Orientation of FBeCl in 100 kV/cm and 50 GW/cm²

Treat FBeCl as a rigid linear rotor with B = 3.929 GHz. A static field of 100 kV/cm acts on its dipole of 0.21 D, and a nonresonant laser of 50 GW/cm², polarized along that field, acts on its polarizability anisotropy of 1.4 Å³ (B3LYP/def2-TZVPPD). The coupling is 0.5034 GHz per D·kV/cm and 0.3163 GHz per Å³·GW/cm². In units of B, rounded, with constants dropped and nuclear spin ignored,

H = J² − 2.69 cos θ − 5.64 cos²θ,

where θ is the angle between axis and field. The angular momentum J has projection M = 0 on the field. Bound the lowest energy E in this sector, and its ⟨cos θ⟩. All claims are about this model, not about experiment.

Bounds, including derived ones and the tabulated min U and max U, are rounded outwards (lower ones down, upper ones up). Slacks come from the printed numbers.

Put c = cos θ and write the state's θ dependence as f(c). Then H takes f to −(1 − c²)f″ + 2cf′ + (−2.69c − 5.64c²)f. Dropping the derivatives gives E ≥ −8.33, from c = 1. The field-free state f = 1 has ⟨c⟩ = 0 and ⟨c²⟩ = 1/3, so E ≤ −1.880.

For f = exp(∫W dc) the local energy is

U = −2.69c − 5.64c² + 2cW − (1 − c²)(W′ + W²),

and Barta's inequalities put E between its least and greatest values on [−1, 1]. The least is concave in W, so finding a good polynomial W is a convex problem.

W = 1.34 gives U ≈ −1.796 − 0.01c − 3.844c², with minima −5.63 at c = −1 and −5.65 at c = 1.

W = 1.4 + 0.74c gives U = −2.7 − 1.962c − 2.0076c² + 2.072c³ + 0.5476c⁴, with minima −4.270 at c = −1 and −4.270 at c = 0.81.

W = 1.695 + 0.778c − 0.35c² gives U ≈ −3.65103 − 1.23742c + 0.14824c² + 1.78202c³ − 0.70372c⁴ − 0.5446c⁵ + 0.1225c⁶, with minima −4.0840 at c = −1, −4.0835 at c = 0.62 and −4.0840 at c = 1.

In the table, Ritz's upper bound uses a polynomial f of one degree more than W. Degree 25 gives E ≤ −4.04569268, which is 2.17 below the field-free state's energy. Slack is the distance from min U up to that bound, relative to 2.17. The moments are those of the dual optimum, an uncertified distribution on the lowest points of U.

degree of W | min U | slack | max U | Ritz | ⟨c⟩ | ⟨c²⟩ | time
0 | −5.7 | 76% | −1.7 | −3.20 | 0.000 | 1.000 | 30 ms
1 | −4.27 | 10% | −2.3 | −3.89 | 0.643 | 0.678 | 40 ms
2 | −4.084 | 1.8% | −3.24 | −4.027 | 0.736 | 0.640 | 60 ms
3 | −4.0512 | 0.25% | −3.80 | −4.0444 | 0.753 | 0.634 | 90 ms
5 | −4.04591 | 0.010% | −3.71 | −4.0456907 | 0.753 | 0.633 | 200 ms
7 | −4.045752 | 0.0027% | −4.006 | −4.04569268 | 0.754 | 0.633 | 300 ms
10 | −4.0456958 | 0.00014% | −4.0443 | −4.04569268 | 0.754 | 0.633 | 500 ms

The state of degree 25 has ⟨c⟩ = 0.754 and ⟨c²⟩ = 0.633. Altogether −4.0456958 ≤ E ≤ −4.04569268, or about −15.90 GHz for FBeCl. Ritz's bound is at least as close as Barta's in every row. The constant W = 2.69/2 would make U flat, and the bound exact, if the cos²θ coupling were W² ≈ 1.81 in place of 5.64.

E is concave in the coupling x = 2.69 of cos θ, with slope −⟨cos θ⟩. Lower bounds on either side (each from its own W), with the Ritz bound at x (rounded up), therefore enclose the slope. W of degree 0 gives E ≥ −8 at x = −7.31 and E ≥ −13 at 12.69, so (−8 + 4)/10 ≤ ⟨cos θ⟩ ≤ (−4 + 13)/10, or −0.4 ≤ ⟨cos θ⟩ ≤ 0.9. W of degree 1 gives E ≥ −2.9 at x = −0.31 and E ≥ −6.4 at 5.69, so (−2.9 + 4)/3 ≤ ⟨cos θ⟩ ≤ (−4 + 6.4)/3, or 0.36 ≤ ⟨cos θ⟩ ≤ 0.80. W of degree 10 gives E ≥ −4.0381571 at x = 2.68 and E ≥ −4.053237 at 2.7, so (−4.0381571 + 4.0456926)/0.01 ≤ ⟨cos θ⟩ ≤ (−4.0456926 + 4.053237)/0.01, or 0.75355 ≤ ⟨cos θ⟩ ≤ 0.75444. The mean dipole of FBeCl along the field is between 0.15824 and 0.15844 D.

Gaps and ratios use the printed bounds unless stated. Intermediate decimals and uncertified values are each rounded from full precision. The final lower bound is the table's at degree 10.